The Hartree–Fock weight in 2-aminopyrrole, from energy moments

2-Aminopyrrole, C₄H₆N₂, is the planar ring NH–C(NH₂)–CH–CH–CH, numbered 1 to 5 in that order, with N6 on C2. The ring atoms lie on a circle in the yz plane, with z pointing from its centre to N1 and numbers increasing from +z towards +y, and outside bonds are radial (120° angles within substituents). It has N1–C2 = 1.36, C2–C3 = 1.39, C3–C4 = 1.43, C4–C5 = 1.38, C5–N1 = 1.39, C2–N6 = 1.38, N–H = 1.01 and C–H = 1.09 Å. Ĥ is the Coulomb Hamiltonian of 8 π electrons (36 more are frozen) in 6 orbitals: π₁² π₂² π₃² π₄² of Hartree–Fock (RHF) in cc-pVDZ, and the 2 virtual π combinations closest to the STO-3G space. Its rounded integrals define a finite-basis problem, not the continuum one. Energies are in mEh, with totals counted from E(RHF) = −263.852 Eh. The Fock levels are π₁ −576 (39% on N1), π₂ −448 (66% on N6), π₃ −336 (36% on C4), π₄ −245 (33% on C5), π₅ 319 (31% on C5) and π₆ 389 (35% on C3). Percentages are uncertified weights of orbitals on atoms and, below, of vectors in excitations i → a of the RHF determinant (only the largest are listed).

ψ is the lowest of 105 ¹A′ states (in Cs), with energy E₀. Bound w = |⟨Φ|ψ⟩|², for the RHF determinant Φ, from its Lanczos coefficients a_k (diagonal) and b_k, which encode its energy moments, and a sharp floor under the second level. Bounds are rounded outwards. Widths are taken from the printed bounds; other table entries, intermediate steps and diagnostics use unrounded values.

As exceptions, (V/D)², the share of the variance and the share of the slack come from the printed numbers.

The second ¹A′ level (33% π₃ → π₅), rounded down, is β = 280. A verified Cholesky factorization of Ĥ − β plus a rank-one term proves that only ψ lies below it (this step needs the whole matrix, and is not timed below). So w is Φ's whole weight below 280. These are the heaviest excitations in ψ, each with the norm V and mean energy D of its part of ĤΦ, and the first-order weight (V/D)² (all uncertified):
excitation | coupling V | energy D | (V/D)² | weight in ψ
π₃ π₄ → π₅ π₆ | 78 | 847 | 0.0085 | 0.010
π₄² → π₅² | 68 | 669 | 0.010 | 0.010
π₄² → π₆² | 68 | 820 | 0.0069 | 0.0049
π₁ π₄ → π₅ π₆ | 56 | 1103 | 0.0026 | 0.0048
π₃² → π₆² | 62 | 936 | 0.0044 | 0.0044

Their V² make up 59% of the variance, b₁² = 195.19². With a₁ = 0, Cantelli's inequality gives w ≥ 280²/(280² + 195.19²) ≈ 0.672. Next, a₂ = 924.00, so the Ritz values are 462 ∓ √(462² + 195.19²) = −39.54 and 963.54. As E₀ is below the first, averaging (Ĥ − 963.54)² in Φ gives w ≤ (195.19² + 963.54²)/1003.08² ≈ 0.961 (Gauss). For the other side, the pivots of the Lanczos matrix minus β start from d₁ = −280, with d₂ = 924.00 − 280 + 195.19²/280 = 780.1. Closing the chain with a* = β + b₂²/d₂ = 280 + 342.45²/780.1 = 430.3 makes β an eigenvalue, with the levels −52, 280 and 1126.3 (Gauss–Radau) and the lowest eigenvector (1, −0.2663, 0.1891). No spectrum with these moments has less weight below β (Chebyshev–Markov–Stieltjes), so w ≥ 1/(1 + 0.2663² + 0.1891²) ≈ 0.903.

Repeating this for 7 steps (0.3 ms to find a_k and b_k), the lowest levels also enclose E₀ (Lehmann, Ritz). The last column uses the uncertified w = 0.94829:
k | a_k | b_k | d_k | a* | E₀ ≥ | E₀ ≤ | w ≥ | w ≤ | width/(1 − w)
1 | 0 | 195 | −280 | 144 | −136.1 | 0 | 0.672 | 1 | 6.3
2 | 924 | 342 | 780 | 430 | −52.0 | −39.5 | 0.903 | 0.961 | 1.1
3 | 1464 | 580 | 1033 | 606 | −44.8 | −42.8 | 0.939 | 0.952 | 0.25
4 | 1617 | 632 | 1011 | 676 | −43.78 | −43.41 | 0.9466 | 0.9494 | 0.054
5 | 1505 | 618 | 830 | 740 | −43.620 | −43.541 | 0.94792 | 0.94866 | 0.014
6 | 1756 | 993 | 1016 | 1250 | −43.593 | −43.566 | 0.94818 | 0.94847 | 0.0056
7 | 1948 | 668 | 698 | 920 | −43.5853 | −43.5786 | 0.948262 | 0.948347 | 0.0016

At k = 3, 71% of the slack is in the lower bound, whose spectrum puts 0.021 at 280. The true second level has 0.00021, and the heaviest excited levels have 0.012 at 597 (24% π₄² → π₅²), 0.0084 at 744 (27% π₄² → π₆²) and 0.0044 at 1035 (18% π₃² → π₅²), uncertified. Lowering β to 118 or 21 would leave w ≥ 0.915 or 0.789. Knowing E₀ = −43.58 would give Eckart's w ≥ 280/323.58 ≈ 0.865, and Gordon's w ≤ 1/(1 + (43.58/195.19)²) ≈ 0.953, and then [0.9411, 0.9492] at k = 2, [0.9471, 0.9486] at k = 3 and [0.94809, 0.94836] at k = 4.